Raising a lower bound one three-body moment at a time: one C=O bond of formic anhydride

Formic anhydride (C₂H₂O₃, SMILES O=COC=O, with its heavy atoms numbered from the left). Bond lengths in Å: C4–O5 1.18. We keep 4 electrons in 4 atom-centred combinations of RHF/6-31G orbitals, and freeze the other 34. They are 1 = sp(C4→O5), 2 = sp(O5→C4), 3 = p(C4), 4 = p(O5).

Let a_p and b_p remove an up and a down electron from orbital p, and E_pq = a_p†a_q + b_p†b_q. Then H = Σ h_pq E_pq + ½ Σ (pq|rs) (E_pq E_rs − δ_qr E_ps) is defined by these rounded integrals, with h_pq = h_qp and (pq|rs) = (qp|rs) = (rs|pq). Any others are set to zero. That can drop small repulsion integrals, apart from their mean field, which we add to h. With that and the rounding, this H is only a model of the active space. Energies are in millihartree.
h11 = −2151, h22 = −2977, h33 = −1799, h44 = −2394, h12 = −828, h34 = −177
(11|11) = 789, (11|22) = 615, (11|33) = 622, (11|44) = 471, (22|22) = 1138, (22|33) = 443, (22|44) = 824, (33|33) = 631, (33|44) = 370, (44|44) = 813
(12|12) = 20, (13|13) = 77, (14|14) = 7, (23|23) = 2, (24|24) = 93, (34|34) = 5
(11|12) = 49, (11|34) = 5, (22|12) = 21, (22|34) = −3, (33|12) = 20, (33|34) = −4, (44|34) = −9
(12|34) = 6, (13|14) = 13, (13|23) = 5, (13|24) = 24, (14|23) = 3, (14|24) = 8, (23|24) = 4

E₀ is the lowest energy of this finite-basis H for N↑ = 2 up and N↓ = 2 down electrons. Write u_p = a_p†a_p and d_p = b_p†b_p for the occupations. ⟨H⟩ is linear in the moments, the expectation values of normal-ordered products, which make up the reduced density matrices (RDMs). As H is real, we can take the state to be real, so that a product and its adjoint have the same moment. We also average every state over exchanging up and down, so that ⟨d1⟩ = ⟨u1⟩ and so on. Minimizing ⟨H⟩ over all values of the moments that meet a chosen set of necessary conditions is a semidefinite program, and gives a lower bound (the variational 2-RDM method, or bootstrap).

The N-representability conditions that we impose are:
- Sum rules: ⟨(N↑ − 2)X⟩ = ⟨(N↓ − 2)X⟩ = 0, where X is 1, a_p†a_q or b_p†b_q.
- Products of occupations have the moments of some probability distribution over determinants. Any other moment has the box bounds ±0.5.
- The square O†O has ⟨O†O⟩ ≥ 0 for every real combination O of the operators in a chosen basis, so that their moment matrix ⟨A†B⟩ is positive semidefinite. It has a block for each way of changing N↑ and N↓, up to exchanging them: a†a (with b†b and 1), a†b, aa, ba, a†a†, a†b†, a and a†. Complete blocks give the P (pair), Q (hole pair) and G (particle–hole) conditions.

This H is small enough to diagonalize, so we do that first. To make a trial state, we take the main kets of the exact lowest state, and optimize and round their amplitudes. This trial state, which we don't normalize, gives an upper bound. In its kets, pq creates the singlet pair a_p†b_q† + a_q†b_p†, and pp creates a_p†b_p†.
ψ = 100|22 34⟩ + 89|12 44⟩ + 87|12 34⟩ + 85|22 44⟩ + 74|11 44⟩ + 56|11 34⟩ + 54|22 33⟩ + 37|12 33⟩ + 20|11 33⟩ + 6|13 24⟩ − 5|11 22⟩ − 3|33 44⟩
Its energy is U ≈ −7793.197, and its correlation energy, counted from the determinant of its most occupied natural orbitals, is 57. The orbitals hold 0.80, 1.20, 0.75 and 1.25 electrons. By the gap we mean U minus the lower bound, and by a gain or loss a rise or fall of the lower bound.

Let T be a product that moves one or two electrons, and let Π project on a pattern of occupations of some spin orbitals that T leaves alone, its spectators. The Cauchy–Schwarz inequality gives |⟨ΠT⟩| ≤ √(⟨ΠT†T⟩⟨ΠTT†⟩), which is the condition from a 2×2 moment matrix. For T = a1†a2, say, T†T = u2(1 − u1) and TT† = u1(1 − u2). So the right side has the probabilities of the determinants that ΠT acts on and leads to, and our distribution gives both. With one spectator for a T that moves two electrons, or two for a T that moves one, the left sides for all the patterns share a single new three-body moment z: the average of T times the spectators' occupations. Each confines z to an interval, and if the intervals don't meet, the minimizer is ruled out.

We start with an empty basis. We also impose all these inequalities whose left sides have only one- and two-body moments: those with no spectator, and with one for a T that moves one electron, leaving out any whose ΠT vanishes on every determinant. The bound is then −8051.0.

At each step we add one three-body moment with its inequalities. A candidate's conflict is the highest lower end of its intervals minus the lowest upper end, which is never positive in a true state. We work it out for every new moment whose patterns can all occur. Where it is positive, we shortlist the moments with the largest conflicts, the best by a cheap score that uses ψ, and a few at random. We try each candidate by solving again, and keep the best. Those that we show or work through are picked afterwards: the winner, and a random sample of the others. Choices are made before rounding, and ties or very near ties are broken arbitrarily. Gains, losses and computed bounds follow from the rounded gaps, so a very small gain or loss shows as zero. Moments, matrix entries, weights and other diagnostics are each rounded from unrounded values, so they can disagree in the last digits, or show as zero when small. Numbers are computed in floating point unless they are called proved. Proved bounds are rounded outwards, and the windows between them come from the printed numbers. By the minimizer we mean the optimal moments, taken near their analytic centre if they aren't unique.

Step 1. The gap is 257.8. We try 20 candidates, and show 9.
The off-diagonal moments that lower the minimizer's energy most, relative to ψ, are ⟨a2†b2†b4a4⟩ = −0.13 (−0.01 in ψ; coefficient 186 in ⟨H⟩, counting every term with this moment), ⟨a1†b2†b1a2⟩ = −0.31 (0.26 in ψ; coefficient 40 in ⟨H⟩), ⟨a2†b4†b2a4⟩ = −0.13 (−0.01 in ψ; coefficient 186 in ⟨H⟩) and ⟨a1†b1†b3a3⟩ = −0.13 (−0.01 in ψ; coefficient 154 in ⟨H⟩).
The minimizer's likeliest determinants, leaving out mirror images, have these probabilities (and in ψ): u2u3d2d3 0.14 (0.033), u1u3d2d4 0.13 (0.085), u1u4d2d3 0.13 (0.074), u1u4d1d4 0.12 (0.061), u2u3d2d4 0.057 (0.11), u1u4d2d4 0.045 (0.089), u1u3d1d4 0.0002 (0.035).
(a) Take T = a1†a2 and z = ⟨u3d3T⟩. The minimizer has ⟨T⟩ = 0.477 (0.483 in ψ; coefficient −3312 in ⟨H⟩), ⟨u3T⟩ = 0.210 (0.179 in ψ; coefficient 60 in ⟨H⟩) and ⟨d3T⟩ = 0.210 (0.176 in ψ; coefficient 80 in ⟨H⟩).
For u3 = 1 and d3 = 1, |z| ≤ √(0.14 × 0.00020) = 0.005.
For u3 = 1 and d3 = 0, |⟨u3T⟩ − z| ≤ √(0.191 × 0.1340) = 0.160, so 0.050 ≤ z ≤ 0.370.
For u3 = 0 and d3 = 1, |⟨d3T⟩ − z| ≤ √(0.191 × 0.1340) = 0.160, so 0.050 ≤ z ≤ 0.370.
For u3 = 0 and d3 = 0, |⟨T⟩ − ⟨u3T⟩ − ⟨d3T⟩ + z| ≤ √(0.0451 × 0.168) = 0.087, so −0.144 ≤ z ≤ 0.030.
The conflict is 0.045, and adding z gains 54.4.
(b) Take T = a1†a2 and z = ⟨d2d4T⟩. The minimizer has ⟨T⟩ = 0.477 (0.483 in ψ; coefficient −3312 in ⟨H⟩), ⟨d2T⟩ = 0.280 (0.295 in ψ; coefficient 84 in ⟨H⟩) and ⟨d4T⟩ = 0.267 (0.31 in ψ; coefficient 0 in ⟨H⟩).
For d2 = 1 and d4 = 1, |z| ≤ √(0.0570 × 0.179) = 0.101.
For d2 = 1 and d4 = 0, |⟨d2T⟩ − z| ≤ √(0.195 × 0.1339) = 0.162, so 0.118 ≤ z ≤ 0.442.
For d2 = 0 and d4 = 1, |⟨d4T⟩ − z| ≤ √(0.179 × 0.1228) = 0.148, so 0.119 ≤ z ≤ 0.415.
For d2 = 0 and d4 = 0, |⟨T⟩ − ⟨d2T⟩ − ⟨d4T⟩ + z| ≤ √(0.13 × 0.00023) = 0.005, so 0.065 ≤ z ≤ 0.075.
The conflict is 0.044, and adding z gains 43.7.
Other candidates:
T | spectators | conflict | gain
a1†a2 | u3, d4 | 0.045 | 54.4
a1†a2 | u4, d2 | 0.043 | 47.1
a1†a2 | u4, d3 | 0.045 | 54.4
a1†a2 | u4, d4 | 0.045 | 54.4
a1†b3†b1a3 | u2 | 0.13 | 19.1
a1†b4†b1a4 | u3 | 0.13 | 1.8
a1†b4†b2a4 | d3 | 0.0036 | 0.1
We keep T = a1†a2 with spectators u3 and d3.

Step 2. The gap is 203.4. We try 14 candidates, and show 8.
(a) Take T = a1†b3†b1a3 and z = ⟨u2T⟩. The minimizer has ⟨T⟩ = −0.135 (−0.01 in ψ; coefficient 154 in ⟨H⟩).
For u2 = 1, |z| ≤ √(0.14 × 0) = 0.000.
For u2 = 0, |⟨T⟩ − z| ≤ √(0 × 0.14) = 0.000, so −0.135 ≤ z ≤ −0.135.
The conflict is 0.135, and adding z gains 18.8.
(b) Take T = a2†b4†b2a4 and z = ⟨u1T⟩. The minimizer has ⟨T⟩ = −0.135 (−0.01 in ψ; coefficient 186 in ⟨H⟩).
For u1 = 1, |z| ≤ √(0.14 × 0) = 0.000.
For u1 = 0, |⟨T⟩ − z| ≤ √(0 × 0.14) = 0.000, so −0.135 ≤ z ≤ −0.135.
The conflict is 0.135, and adding z gains 22.3.
Other candidates:
T | spectators | conflict | gain
a3†a4 | u1, d4 | 0.017 | 7.9
a1†b2†b4a3 | u2 | 0.14 | 12.2
a1†b2†b4a3 | d1 | 0.14 | 12.2
a1†b2†b4a3 | d3 | 0.14 | 12.2
a1†b2†b4a4 | u3 | 0.017 | 0.5
a1†b3†b1a3 | u4 | 0.14 | 18.8
We keep T = a2†b4†b2a4 with spectator u1.

Step 3. The gap is 181.1. We try 18 candidates, and show 10.
Off the diagonal, the energy is lowered most by ⟨a1†b2†b1a2⟩ = −0.31 (0.26 in ψ; coefficient 40 in ⟨H⟩), ⟨a1†b3†b1a3⟩ = −0.12 (−0.01 in ψ; coefficient 154 in ⟨H⟩), ⟨a2†b2†b4a4⟩ = −0.09 (−0.01 in ψ; coefficient 186 in ⟨H⟩) and ⟨a3†a4⟩ = 0.474 (0.452 in ψ; coefficient −708 in ⟨H⟩).
(a) Take T = a1†b2†b3a4 and z = ⟨d4T⟩. The minimizer has ⟨T⟩ = −0.121 (0.01 in ψ; coefficient 12 in ⟨H⟩).
For d4 = 1, |z| ≤ √(0 × 0.12) = 0.000.
For d4 = 0, |⟨T⟩ − z| ≤ √(0.12 × 0) = 0.000, so −0.121 ≤ z ≤ −0.121.
The conflict is 0.121, and adding z gains 1.4.
(b) Take T = a2†b2†b4a4 and z = ⟨u1T⟩. The minimizer has ⟨T⟩ = −0.093 (−0.01 in ψ; coefficient 186 in ⟨H⟩).
For u1 = 1, |z| ≤ √(0.11 × 0) = 0.000.
For u1 = 0, |⟨T⟩ − z| ≤ √(0 × 0.080) = 0.000, so −0.093 ≤ z ≤ −0.093.
The conflict is 0.093, and adding z gains 15.8.
Other candidates:
T | spectators | conflict | gain
a1†a2 | d1, d3 | 0.021 | 11.3
a1†a2†a4a3 | d3 | 0.00039 | 0.0
a1†b1†b3a3 | u4 | 0.093 | 12.6
a1†b2†b4a3 | u4 | 0.12 | 10.7
a1†b2†b4a3 | d1 | 0.12 | 10.2
a1†b2†b4a3 | d3 | 0.12 | 10.2
a2†b2†b4a4 | u3 | 0.093 | 15.8
a1†b3†b1a4 | u3 | 0.018 | 0.8
We keep T = a2†b2†b4a4 with spectator u1.

Step 4. The gap is 165.3. We try 18 candidates, and show 7.
The minimizer's likeliest determinants, leaving out mirror images, have these probabilities (and in ψ): u1u3d2d4 0.12 (0.085), u1u4d2d3 0.12 (0.074), u1u4d1d4 0.11 (0.061), u2u3d2d4 0.073 (0.11), u2u3d2d3 0.070 (0.033), u2u4d2d4 0.062 (0.081), u1u4d2d4 0.058 (0.089).
(a) Take T = a1†b2†b3a4 and z = ⟨u3T⟩. The minimizer has ⟨T⟩ = −0.118 (0.01 in ψ; coefficient 12 in ⟨H⟩).
For u3 = 1, |z| ≤ √(0 × 0.12) = 0.000.
For u3 = 0, |⟨T⟩ − z| ≤ √(0.12 × 0.00034) = 0.006, so −0.124 ≤ z ≤ −0.112.
The conflict is 0.112, and adding z gains 1.3.
(b) Take T = a1†b2†b3a4 and z = ⟨d1T⟩. The minimizer has ⟨T⟩ = −0.118 (0.01 in ψ; coefficient 12 in ⟨H⟩).
For d1 = 1, |z| ≤ √(0.12 × 0.00034) = 0.006.
For d1 = 0, |⟨T⟩ − z| ≤ √(0 × 0.12) = 0.000, so −0.118 ≤ z ≤ −0.118.
The conflict is 0.112, and adding z gains 1.3.
Other candidates:
T | spectators | conflict | gain
a1†a2 | u3, d2 | 0.024 | 10.2
a1†a2 | d1, d4 | 0.024 | 11.0
a1†b2†b3a4 | d4 | 0.11 | 1.3
a1†b3†b1a3 | u2 | 0.10 | 14.1
a1†b3†b2a4 | d4 | 0.011 | 0.1
We keep T = a1†b3†b1a3 with spectator u2.

Step 5. The gap is 151.2. We try 17 candidates, and show 9.
Off the diagonal, the energy is lowered most by ⟨a1†b2†b1a2⟩ = −0.30 (0.26 in ψ; coefficient 40 in ⟨H⟩), ⟨a1†b1†b2a2⟩ = −0.18 (0.21 in ψ; coefficient 40 in ⟨H⟩), ⟨a3†a4⟩ = 0.471 (0.452 in ψ; coefficient −708 in ⟨H⟩) and ⟨a1†b4†b3a2⟩ = −0.28 (0.25 in ψ; coefficient 24 in ⟨H⟩).
(a) Take T = a1†a2 and z = ⟨d2d4T⟩. The minimizer has ⟨T⟩ = 0.474 (0.483 in ψ; coefficient −3312 in ⟨H⟩), ⟨d2T⟩ = 0.291 (0.295 in ψ; coefficient 84 in ⟨H⟩) and ⟨d4T⟩ = 0.295 (0.307 in ψ; coefficient 0 in ⟨H⟩).
For d2 = 1 and d4 = 1, |z| ≤ √(0.1322 × 0.188) = 0.158.
For d2 = 1 and d4 = 0, |⟨d2T⟩ − z| ≤ √(0.147 × 0.1165) = 0.131, so 0.160 ≤ z ≤ 0.422.
For d2 = 0 and d4 = 1, |⟨d4T⟩ − z| ≤ √(0.176 × 0.1052) = 0.136, so 0.159 ≤ z ≤ 0.431.
For d2 = 0 and d4 = 0, |⟨T⟩ − ⟨d2T⟩ − ⟨d4T⟩ + z| ≤ √(0.128 × 0.0052) = 0.026, so 0.086 ≤ z ≤ 0.138.
The conflict is 0.022, and adding z gains 11.8.
(b) Take T = a1†b3†b2a3 and z = ⟨u2T⟩. The minimizer has ⟨T⟩ = −0.0169 (−0.003 in ψ; coefficient 20 in ⟨H⟩).
For u2 = 1, |z| ≤ √(0.0794 × 0.00086) = 0.0083.
For u2 = 0, |⟨T⟩ − z| ≤ √(0.00086 × 0.0027) = 0.0015, so −0.0184 ≤ z ≤ −0.0154.
The conflict is 0.0071, and adding z gains 0.1.
Other candidates:
T | spectators | conflict | gain
a1†a2 | d1, d4 | 0.023 | 12.2
a1†a2 | d2, d3 | 0.022 | 11.3
a1†b2†b3a4 | u3 | 0.11 | 1.3
a1†b2†b3a4 | d1 | 0.11 | 1.3
a1†b2†b3a4 | d4 | 0.11 | 1.3
a1†b2†b4a3 | d1 | 0.10 | 8.8
a1†b2†b4a3 | d3 | 0.10 | 8.8
We keep T = a1†a2 with spectators d1 and d4.

Step 6. The gap is 139.0. We try 15 candidates, and show 10.
(a) Take T = a1†b2†b3a4 and z = ⟨u2T⟩. The minimizer has ⟨T⟩ = −0.095 (0.01 in ψ; coefficient 12 in ⟨H⟩).
For u2 = 1, |z| ≤ √(0.10 × 0) = 0.000.
For u2 = 0, |⟨T⟩ − z| ≤ √(0 × 0.10) = 0.000, so −0.095 ≤ z ≤ −0.095.
The conflict is 0.095, and adding z gains 1.1.
(b) Take T = a1†b4†b3a2 and z = ⟨u4T⟩. The minimizer has ⟨T⟩ = −0.26435 (0.25 in ψ; coefficient 24 in ⟨H⟩).
For u4 = 1, |z| ≤ √(0.1846 × 0.1643) = 0.17415.
For u4 = 0, |⟨T⟩ − z| ≤ √(0.07428 × 0.1057) = 0.08861, so −0.35296 ≤ z ≤ −0.17574.
The conflict is 0.00159, and adding z gains 0.0.
Other candidates:
T | spectators | conflict | gain
a1†b1†b3a3 | u2 | 0.080 | 9.8
a1†b1†b3a3 | u4 | 0.080 | 9.8
a1†b2†b3a4 | u3 | 0.10 | 1.1
a1†b2†b4a3 | u2 | 0.10 | 8.9
a1†b2†b4a3 | d1 | 0.11 | 9.3
a1†b2†b4a3 | d3 | 0.11 | 9.3
a1†b4†b2a3 | u2 | 0.063 | 5.6
a1†b4†b2a3 | d1 | 0.061 | 5.4
We keep T = a1†b1†b3a3 with spectator u2.

Step 7. The gap is 129.2. We try 17 candidates, and show 6.
Off the diagonal, the energy is lowered most by ⟨a1†b2†b1a2⟩ = −0.29 (0.26 in ψ; coefficient 40 in ⟨H⟩), ⟨a1†b1†b2a2⟩ = −0.19 (0.21 in ψ; coefficient 40 in ⟨H⟩), ⟨a1†b4†b3a2⟩ = −0.26 (0.25 in ψ; coefficient 24 in ⟨H⟩) and ⟨a1†b2†b4a3⟩ = −0.10 (0.01 in ψ; coefficient 96 in ⟨H⟩).
The minimizer's likeliest determinants, leaving out mirror images, have these probabilities (and in ψ): u2u3d2d4 0.11 (0.11), u1u4d2d3 0.10 (0.074), u1u4d2d4 0.090 (0.089), u1u3d2d4 0.083 (0.085), u1u4d1d4 0.075 (0.061), u2u3d2d3 0.053 (0.033), u2u4d2d4 0.040 (0.081).
(a) Take T = a1†b2†b4a3 and z = ⟨d1T⟩. The minimizer has ⟨T⟩ = −0.101 (0.01 in ψ; coefficient 96 in ⟨H⟩).
For d1 = 1, |z| ≤ √(0.10 × 0.00073) = 0.009.
For d1 = 0, |⟨T⟩ − z| ≤ √(0.00041 × 0.10) = 0.006, so −0.107 ≤ z ≤ −0.095.
The conflict is 0.086, and adding z gains 7.4.
(b) Take T = a1†b4†b2a3 and z = ⟨u4T⟩. The minimizer has ⟨T⟩ = −0.064 (0.01 in ψ; coefficient 96 in ⟨H⟩).
For u4 = 1, |z| ≤ √(0.00081 × 0.075) = 0.008.
For u4 = 0, |⟨T⟩ − z| ≤ √(0.053 × 0.0014) = 0.009, so −0.073 ≤ z ≤ −0.055.
The conflict is 0.047, and adding z gains 4.1.
Other candidates:
T | spectators | conflict | gain
a3†a4 | d1, d3 | 0.020 | 4.2
a3†a4 | d2, d4 | 0.020 | 4.3
a1†b2†b4a3 | u2 | 0.088 | 7.7
a1†b2†b4a3 | d3 | 0.086 | 7.4
We keep T = a1†b2†b4a3 with spectator u2.

Step 8. The gap is 121.5. We try 17 candidates, and show 9.
(a) Take T = a3†a4 and z = ⟨d2d4T⟩. The minimizer has ⟨T⟩ = 0.4621 (0.452 in ψ; coefficient −708 in ⟨H⟩), ⟨d2T⟩ = 0.2926 (0.276 in ψ; coefficient −12 in ⟨H⟩) and ⟨d4T⟩ = 0.3043 (0.309 in ψ; coefficient −36 in ⟨H⟩).
For d2 = 1 and d4 = 1, |z| ≤ √(0.1330 × 0.1905) = 0.1592.
For d2 = 1 and d4 = 0, |⟨d2T⟩ − z| ≤ √(0.2025 × 0.06461) = 0.1144, so 0.1782 ≤ z ≤ 0.4070.
For d2 = 0 and d4 = 1, |⟨d4T⟩ − z| ≤ √(0.1688 × 0.1162) = 0.1401, so 0.1642 ≤ z ≤ 0.4444.
For d2 = 0 and d4 = 0, |⟨T⟩ − ⟨d2T⟩ − ⟨d4T⟩ + z| ≤ √(0.1045 × 0.01659) = 0.0416, so 0.0932 ≤ z ≤ 0.1764.
The conflict is 0.0190, and adding z gains 4.6.
(b) Take T = a1†b4†b1a4 and z = ⟨u3T⟩. The minimizer has ⟨T⟩ = −0.079 (0.01 in ψ; coefficient 14 in ⟨H⟩).
For u3 = 1, |z| ≤ √(0.00081 × 0.078) = 0.008.
For u3 = 0, |⟨T⟩ − z| ≤ √(0.078 × 0.00081) = 0.008, so −0.087 ≤ z ≤ −0.071.
The conflict is 0.063, and adding z gains 0.9.
Other candidates:
T | spectators | conflict | gain
a3†a4 | d1, d3 | 0.019 | 4.6
a3†a4 | d1, d4 | 0.019 | 4.5
a1†b2†b3a4 | u2 | 0.064 | 0.8
a1†b2†b3a4 | u3 | 0.064 | 0.8
a2†b2†b4a3 | d1 | 0.043 | 0.7
a1†b4†b1a4 | u2 | 0.063 | 0.9
a1†b4†b2a3 | d3 | 0.045 | 4.0
We keep T = a3†a4 with spectators d2 and d4.

Step 9. The gap is 116.9. We try 17 candidates, and show 8.
Off the diagonal, the energy is lowered most by ⟨a1†b2†b1a2⟩ = −0.28 (0.26 in ψ; coefficient 40 in ⟨H⟩), ⟨a1†b1†b2a2⟩ = −0.19 (0.21 in ψ; coefficient 40 in ⟨H⟩), ⟨a1†b4†b3a2⟩ = −0.26 (0.25 in ψ; coefficient 24 in ⟨H⟩) and ⟨a1†b3†b4a2⟩ = −0.22 (0.19 in ψ; coefficient 24 in ⟨H⟩).
(a) Take T = a1†b4†b2a3 and z = ⟨u2T⟩. The minimizer has ⟨T⟩ = −0.057 (0.01 in ψ; coefficient 96 in ⟨H⟩).
For u2 = 1, |z| ≤ √(0.047 × 0.0010) = 0.007.
For u2 = 0, |⟨T⟩ − z| ≤ √(0.00077 × 0.068) = 0.007, so −0.064 ≤ z ≤ −0.050.
The conflict is 0.043, and adding z gains 3.9.
(b) Take T = a1†b4†b2a3 and z = ⟨d1T⟩. The minimizer has ⟨T⟩ = −0.057 (0.01 in ψ; coefficient 96 in ⟨H⟩).
For d1 = 1, |z| ≤ √(0.0012 × 0.068) = 0.009.
For d1 = 0, |⟨T⟩ − z| ≤ √(0.047 × 0.00081) = 0.006, so −0.063 ≤ z ≤ −0.051.
The conflict is 0.042, and adding z gains 3.7.
Other candidates:
T | spectators | conflict | gain
a1†a3†a4a2 | d1 | 0.0095 | 0.1
a1†b2†b3a4 | u3 | 0.061 | 0.7
a1†b3†b4a2 | u4 | 0.027 | 0.6
a2†b3†b2a3 | u4 | 0.059 | 0.2
a1†b4†b1a4 | u3 | 0.059 | 0.8
a1†b4†b2a3 | d3 | 0.042 | 3.7
We keep T = a1†b4†b2a3 with spectator u2.

Step 10. The gap is 113.0. We try 15 candidates, and show 10.
The minimizer's likeliest determinants, leaving out mirror images, have these probabilities (and in ψ): u2u3d2d4 0.11 (0.11), u1u4d2d4 0.10 (0.089), u1u4d2d3 0.092 (0.074), u1u3d2d4 0.072 (0.085), u1u4d1d4 0.065 (0.061), u2u3d2d3 0.043 (0.033), u2u4d2d4 0.040 (0.081).
(a) Take T = a1†b1†b4a3 and z = ⟨u2T⟩. The minimizer has ⟨T⟩ = −0.058 (0.00 in ψ; coefficient 52 in ⟨H⟩).
For u2 = 1, |z| ≤ √(0.11 × 0.00066) = 0.009.
For u2 = 0, |⟨T⟩ − z| ≤ √(0.00054 × 0.029) = 0.004, so −0.062 ≤ z ≤ −0.054.
The conflict is 0.045, and adding z gains 2.2.
(b) Take T = a1†b2†b3a4 and z = ⟨d1T⟩. The minimizer has ⟨T⟩ = −0.072 (0.01 in ψ; coefficient 12 in ⟨H⟩).
For d1 = 1, |z| ≤ √(0.072 × 0.00066) = 0.007.
For d1 = 0, |⟨T⟩ − z| ≤ √(0.00054 × 0.072) = 0.006, so −0.078 ≤ z ≤ −0.066.
The conflict is 0.059, and adding z gains 0.7.
Other candidates:
T | spectators | conflict | gain
a1†a3†a4a2 | d4 | 0.019 | 0.2
a1†b1†b4a3 | d2 | 0.044 | 2.1
a1†b1†b4a3 | d3 | 0.044 | 2.1
a1†b2†b3a4 | u3 | 0.059 | 0.7
a1†b2†b3a4 | d4 | 0.059 | 0.7
a1†b3†b4a2 | u4 | 0.028 | 0.6
a1†b4†b1a4 | u2 | 0.054 | 0.7
a1†b4†b1a4 | u3 | 0.054 | 0.7
We keep T = a1†b1†b4a3 with spectator u2.

Step 11. The gap is 110.8. We try 14 candidates, and show 11.
Off the diagonal, the energy is lowered most by ⟨a1†b2†b1a2⟩ = −0.28 (0.26 in ψ; coefficient 40 in ⟨H⟩), ⟨a1†b1†b2a2⟩ = −0.19 (0.21 in ψ; coefficient 40 in ⟨H⟩), ⟨a1†b4†b3a2⟩ = −0.26 (0.25 in ψ; coefficient 24 in ⟨H⟩) and ⟨a1†b3†b4a2⟩ = −0.22 (0.19 in ψ; coefficient 24 in ⟨H⟩).
(a) Take T = a1†b2†b3a4 and z = ⟨d4T⟩. The minimizer has ⟨T⟩ = −0.073 (0.01 in ψ; coefficient 12 in ⟨H⟩).
For d4 = 1, |z| ≤ √(0.00064 × 0.072) = 0.007.
For d4 = 0, |⟨T⟩ − z| ≤ √(0.072 × 0.0012) = 0.009, so −0.082 ≤ z ≤ −0.064.
The conflict is 0.057, and adding z gains 0.7.
(b) Take T = a2†b3†b2a3 and z = ⟨u1T⟩. The minimizer has ⟨T⟩ = −0.073 (0.01 in ψ; coefficient 4 in ⟨H⟩).
For u1 = 1, |z| ≤ √(0.072 × 0.0013) = 0.010.
For u1 = 0, |⟨T⟩ − z| ≤ √(0.0013 × 0.072) = 0.010, so −0.083 ≤ z ≤ −0.063.
The conflict is 0.053, and adding z gains 0.2.
Other candidates:
T | spectators | conflict | gain
a3†a4 | u2, d4 | 0.0083 | 2.5
a1†b2†b3a4 | u3 | 0.057 | 0.7
a1†b2†b3a4 | d1 | 0.057 | 0.7
a2†b3†b2a3 | u4 | 0.054 | 0.2
a1†b4†b1a4 | u2 | 0.054 | 0.7
a1†b4†b1a4 | u3 | 0.054 | 0.7
a1†b4†b2a4 | u2 | 0.039 | 1.2
a1†b4†b2a4 | d1 | 0.039 | 1.2
a1†b4†b2a4 | d3 | 0.039 | 1.2
We keep T = a3†a4 with spectators u2 and d4.

Step 12. The gap is 108.3. We try 15 candidates, and show 9.
(a) Take T = a1†b2†b3a4 and z = ⟨d4T⟩. The minimizer has ⟨T⟩ = −0.079 (0.01 in ψ; coefficient 12 in ⟨H⟩).
For d4 = 1, |z| ≤ √(0.00062 × 0.078) = 0.007.
For d4 = 0, |⟨T⟩ − z| ≤ √(0.078 × 0.0011) = 0.009, so −0.088 ≤ z ≤ −0.070.
The conflict is 0.063, and adding z gains 0.7.
(b) Take T = a2†b3†b2a3 and z = ⟨u4T⟩. The minimizer has ⟨T⟩ = −0.079 (0.01 in ψ; coefficient 4 in ⟨H⟩).
For u4 = 1, |z| ≤ √(0.0011 × 0.078) = 0.009.
For u4 = 0, |⟨T⟩ − z| ≤ √(0.078 × 0.0011) = 0.009, so −0.088 ≤ z ≤ −0.070.
The conflict is 0.061, and adding z gains 0.2.
Other candidates:
T | spectators | conflict | gain
a1†b2†b3a4 | u2 | 0.063 | 0.7
a1†b2†b3a4 | u3 | 0.063 | 0.7
a1†b2†b3a4 | d1 | 0.063 | 0.7
a1†b4†b1a4 | u2 | 0.061 | 0.8
a1†b4†b1a4 | u3 | 0.061 | 0.8
a1†b4†b2a4 | u3 | 0.043 | 1.3
a1†b4†b2a4 | d1 | 0.043 | 1.3
We keep T = a1†b4†b2a4 with spectator d1.

With 12 three-body moments, the bound is −7900.2 and the gap is 107.0. We stop here to keep the program small. This is what each of the earlier moments is now worth:
T | spectators | gain when added | loss if removed now
a1†a2 | u3, d3 | 54.4 | 7.7
a2†b4†b2a4 | u1 | 22.3 | 14.5
a2†b2†b4a4 | u1 | 15.8 | 10.2
a1†b3†b1a3 | u2 | 14.1 | 12.1
a1†a2 | d1, d4 | 12.2 | 10.6
a1†b1†b3a3 | u2 | 9.8 | 8.2
a1†b2†b4a3 | u2 | 7.7 | 7.2
a3†a4 | d2, d4 | 4.6 | 0.5
a1†b4†b2a3 | u2 | 3.9 | 4.3
a1†b1†b4a3 | u2 | 2.2 | 2.3
a3†a4 | u2, d4 | 2.5 | 2.6
Adding all the 228 other such moments whose patterns can all occur would leave a gap of 99.7.
For comparison, complete P, Q and G conditions with our distribution over determinants but none of these inequalities would leave a gap of 1.337. Adding the T1 and T2 conditions as well, ⟨O†O + OO†⟩ ≥ 0 for every cubic O, would leave 0.036.

The sum-of-squares certificate for the conditions that we chose, rounded to rational numbers and verified in exact arithmetic, proves E₀ ≥ −7900.2.

With the trial state, we have proved −7900.2 ≤ E₀ ≤ −7793.1, a window of 107.1, or 1.9 times ψ's correlation energy. Our earlier diagonalization gave E₀ ≈ −7793.2, so the lower bound is off by 107.0 and the upper by 0.1.